Ground-state bootstrap of two coupled Kerr oscillators with two-photon driving

Bosonic modes a and b have, with no cut-off on the number of quanta,
  H = a†²a² − a†a − (a†² + a²) + 2b†²b² + 2b†b − 0.25(a†b† + ab).
Bound its lowest eigenvalue E₀ on both sides.

Bounds, including derived ones, are rounded outwards (lower ones down, upper ones up). Widths and growth factors come from the printed numbers, and keep two significant digits.

Means are taken in a ground state, averaged over (a, b) → (−a, −b) and complex conjugation, so they are real. The equations of motion are
  [a, H] = 2a†a² − 2a† − a − 0.25b†
  [b, H] = 4b†b² − 0.25a† + 2b
Stationarity, ⟨[O, H]⟩ = 0, gives
  O = a²: 4⟨a†a³⟩ − 4⟨a†a⟩ − 0.5⟨b†a⟩ − 2 = 0
  O = a†b: −2⟨a†b†a²⟩ + 4⟨b†²ab⟩ − 0.25⟨a²⟩ + 2⟨ab⟩ + 3⟨b†a⟩ + 0.25⟨b²⟩ = 0
  O = ab: 2⟨a†a²b⟩ + 4⟨b†ab²⟩ − 0.25⟨a†a⟩ + ⟨ab⟩ − 2⟨b†a⟩ − 0.25⟨b†b⟩ − 0.25 = 0
  O = b²: 8⟨b†b³⟩ − 0.5⟨b†a⟩ + 8⟨b²⟩ = 0
No operator lowers the ground energy, so ⟨O†[H, O]⟩ ≥ 0:
  O = a: −2⟨a†²a²⟩ + 2⟨a²⟩ + ⟨a†a⟩ + 0.25⟨ab⟩ ≥ 0
  O = a†: 2⟨a†²a²⟩ − 2⟨a²⟩ + 3⟨a†a⟩ − 0.25⟨ab⟩ − 1 ≥ 0
  O = b: −4⟨b†²b²⟩ + 0.25⟨ab⟩ − 2⟨b†b⟩ ≥ 0
  O = b†: 4⟨b†²b²⟩ − 0.25⟨ab⟩ + 10⟨b†b⟩ + 2 ≥ 0
  O = a†a: 4⟨a²⟩ + 0.25⟨ab⟩ ≥ 0
  O = a†b: 2⟨a†²b†a²b⟩ − 4⟨a†b†²ab²⟩ + 0.25⟨a†a²b⟩ − 2⟨b†a²b⟩ + ⟨a†b†ab⟩ − 0.25⟨b†ab²⟩ − 4⟨b†²b²⟩ + 0.5⟨ab⟩ − 3⟨b†b⟩ ≥ 0

For a short certificate, H equals −2.61 + 2(b†²)(b²) + Σ v†Gv, where the positive pivots of G's Gaussian elimination show that it is a sum of squares:
  v = (a², a†a, a†², 1), G = [0.48672, 0.1287, 0, −0.9136; 0.1287, 0.4757, −0.1287, −0.828765; 0, −0.1287, 0.03758, 0.171; −0.9136, −0.828765, 0.171, 2.50333], pivots ≈ 0.49, 0.44, 7.7×10⁻⁵, 0.0077
    v†Gv = a†²a² − (a†² + a²) − 1.03151a†a + 2.57849
  v = (b, a†), G = [2, −0.25; −0.25, 0.03151], pivots ≈ 2.0, 2.6×10⁻⁴
    v†Gv = 0.03151a†a − 0.25(a†b† + ab) + 2b†b + 0.03151
So E₀ ≥ −2.61.

By themselves, squares O†O with O above degree 2 add nothing, since their leading terms can't cancel. They count in the rows that impose both ⟨O†O⟩ ≥ 0 and ⟨O†[H, O]⟩ ≥ 0. The table has the least and greatest ⟨H⟩ that the constraints allow, for all O up to a degree, from exactly checked semidefinite duals. The width between them is relative to 0.189, the best upper bound's gain over the best coherent state, whose energy is about −2.296.

constraints | free moments | lower | upper | width | seconds
squares only | 25 | −2.570 | none | — | 0.04
both, degree 2 | 35 | −2.568 | −1.040 | 8.1 | 0.1
both, degree 3 | 76 | −2.4865 | −2.398 | 0.47 | 0.7
both, degree 4 | 138 | −2.485356327 | −2.4853543 | 1.1×10⁻⁵ | 9
both, degree 5 | 225 | −2.485356327 | −2.485356326 | 5.3×10⁻⁹ | 72

A trial state with 30 oscillator states a mode gives E₀ ≤ −2.485356326. With constraints left out at degree 4, and a looser tolerance that alone can cost up to 2×10⁻⁹, each bound's distance from the opposite end of the best interval, [−2.485356327, −2.485356326], grows by the factor in brackets:

restriction | lower | upper
O above degree 2 only annihilates | −2.4877 (×2.3×10⁶) | −2.378 (×53000)
O above degree 2 has at most one creation operator | −2.4853619 (×5600) | −2.447 (×19000)
no O above degree 2 mixes modes | −2.48576 (×4.0×10⁵) | −2.405 (×40000)
⟨O†[H, O]⟩ ≥ 0 only to degree 3, stationarity kept | −2.485356329 (×3.0) | −2.485344 (×6.1)
⟨O†O⟩ only to degree 3 | −2.48535697 (×640) | −2.454 (×15000)

With ⟨H⟩ at most the trial state's energy, the constraints bound other means, beside uncertified values.

mean of | certified at degree 4 | an optimum with squares only
a†a | [1.59357, 1.59358] | 1.74
b†b | [0.02266, 0.02267] | 0.020
a†²a² | [1.94726, 1.94727] | 2.07
a†² + a² | [2.77227, 2.77228] | 2.83
a†b + b†a | [0.33501, 0.33502] | 0.34
a†b† + ab | [0.44976, 0.44977] | 0.43
a†b†ab | [0.05103, 0.05104] | 0.047

The best coherent state, rounded to a = 1.2 and b = 0.1, gives E₀ ≤ −2.286. On the Fock states |1, 0⟩, |2, 1⟩, |3, 0⟩, |4, 1⟩, |5, 0⟩,
  H = [−1, −0.25√2, −√6, 0, 0; −0.25√2, 2, 0, −2√3, 0; −√6, 0, 3, −0.5, −2√5; 0, −2√3, −0.5, 10, 0; 0, 0, −2√5, 0, 15],
and the vector (1, 0.12, 0.58, 0.06, 0.15) gives E₀ ≤ −2.453. The ratio ⟨a†²a²⟩/⟨a†a⟩² is in [0.7667, 0.7669], so the number distribution is narrower than Poisson's. The covariance of a†a and b†b is positive, in [0.01490, 0.01493].